Two strictly correlated electrons in a power-law cloud with a dome-shaped core

In continuous three-dimensional space, two electrons have a density ρ that is the sum of a part ∝ √(1 − r²/4) for r < 2, holding 0.25, and a part ∝ (1 + r²/36)⁻⁴, holding 1.75. Pairs at distance d repel with w = exp(−d/2)/d. V is the least mean repulsion of any plan, a joint distribution of the two positions with density ρ.

Bounds on the repulsion are rounded outwards (lower ones down, upper ones up). Gaps come from the printed numbers.

The distance is at most r₁ + r₂, with equality on opposite sides of the centre. Its mean is therefore at most ∫rρ ≈ 0.25·1.358 + 1.75·5.093 ≈ 9.252, and as w is falling and convex, V ≥ w(∫rρ) ≥ 0.00105. Convexity also makes it best to match small radii with large ones, since swapping partners brings two distances closer together whenever one pair has both larger radii. With N(r) the mean number within r, the optimal plan has N(r₁) = t and N(r₂) = 2 − t, for t uniform in (0, 1). The two radii meet at r = 4.00.

To bound its energy, cut t into K equal slices. Since w is convex, a pair's mean repulsion in a slice is at least w at its mean distance (Jensen), and at most the chord of w there, drawn across all distances that the positions' ranges allow (w at the least, if they are unbounded). For K = 5, with the chords from unrounded radii:
t | inner radius | outer radius | mean distance | repulsion ≥ | ≤
0 to 0.2 | 0 to 1.43 | 8.48 to ∞ | 1.05 + 11.6 | 0.00014 | 0.00171
0.2 to 0.4 | 1.43 to 1.93 | 6.62 to 8.48 | 1.68 + 7.44 | 0.00114 | 0.00145
0.4 to 0.6 | 1.93 to 2.70 | 5.52 to 6.62 | 2.323 + 6.036 | 0.00183 | 0.00216
0.6 to 0.8 | 2.70 to 3.36 | 4.70 to 5.52 | 3.033 + 5.094 | 0.00211 | 0.00236
0.8 to 1 | 3.36 to 4.00 | 4.00 to 4.70 | 3.678 + 4.343 | 0.00225 | 0.00247

Averaging over the slices, with the last upper bound standing for V in gap/V:
K | V ≥ | V ≤ | gap/V | time
1 | 0.00105 | 0.03379 | 2131% | <0.01 s
2 | 0.00133 | 0.00598 | 303% | <0.01 s
5 | 0.001494 | 0.002030 | 35% | 0.01 s
20 | 0.0015341 | 0.0015591 | 1.6% | 0.03 s
100 | 0.00153649 | 0.00153736 | 0.057% | 0.1 s
500 | 0.001536575 | 0.001536611 | 0.0023% | 0.7 s

The dual certificate is the Kantorovich potential u, with u′(r) = w′(r + f), where f is the partner's radius, and u(∞) = 0. Then u(r₁) + u(r₂) − w(d) is greatest on the plan, where it equals 0.00854, so V = ∫ρu − 0.00854. Uncertified values:
r | N(r) | f | w(r + f) | u(r) | u(f)
0.5 | 0.010 | 18.4 | 4×10⁻⁶ | 0.00854 | 4×10⁻⁶
0.87 | 0.050 | 12.5 | 0.00009 | 0.00853 | 0.00010
1.3 | 0.155 | 9.184 | 0.00050 | 0.00846 | 0.00058
1.7 | 0.306 | 7.336 | 0.00121 | 0.00826 | 0.00148
2.1 | 0.444 | 6.34 | 0.00174 | 0.00788 | 0.00240
2.7 | 0.600 | 5.52 | 0.00200 | 0.00719 | 0.00335
3.2 | 0.751 | 4.884 | 0.00217 | 0.00654 | 0.00417
3.7 | 0.907 | 4.315 | 0.00227 | 0.00584 | 0.00497
4.2 | 1.059 | 3.81 | 0.00228 | 0.00513 | 0.00569
5.1 | 1.303 | 3.02 | 0.00212 | 0.00389 | 0.00677
6.6 | 1.597 | 1.94 | 0.00164 | 0.00213 | 0.00805
9.3 | 1.852 | 1.28 | 0.00048 | 0.00055 | 0.00847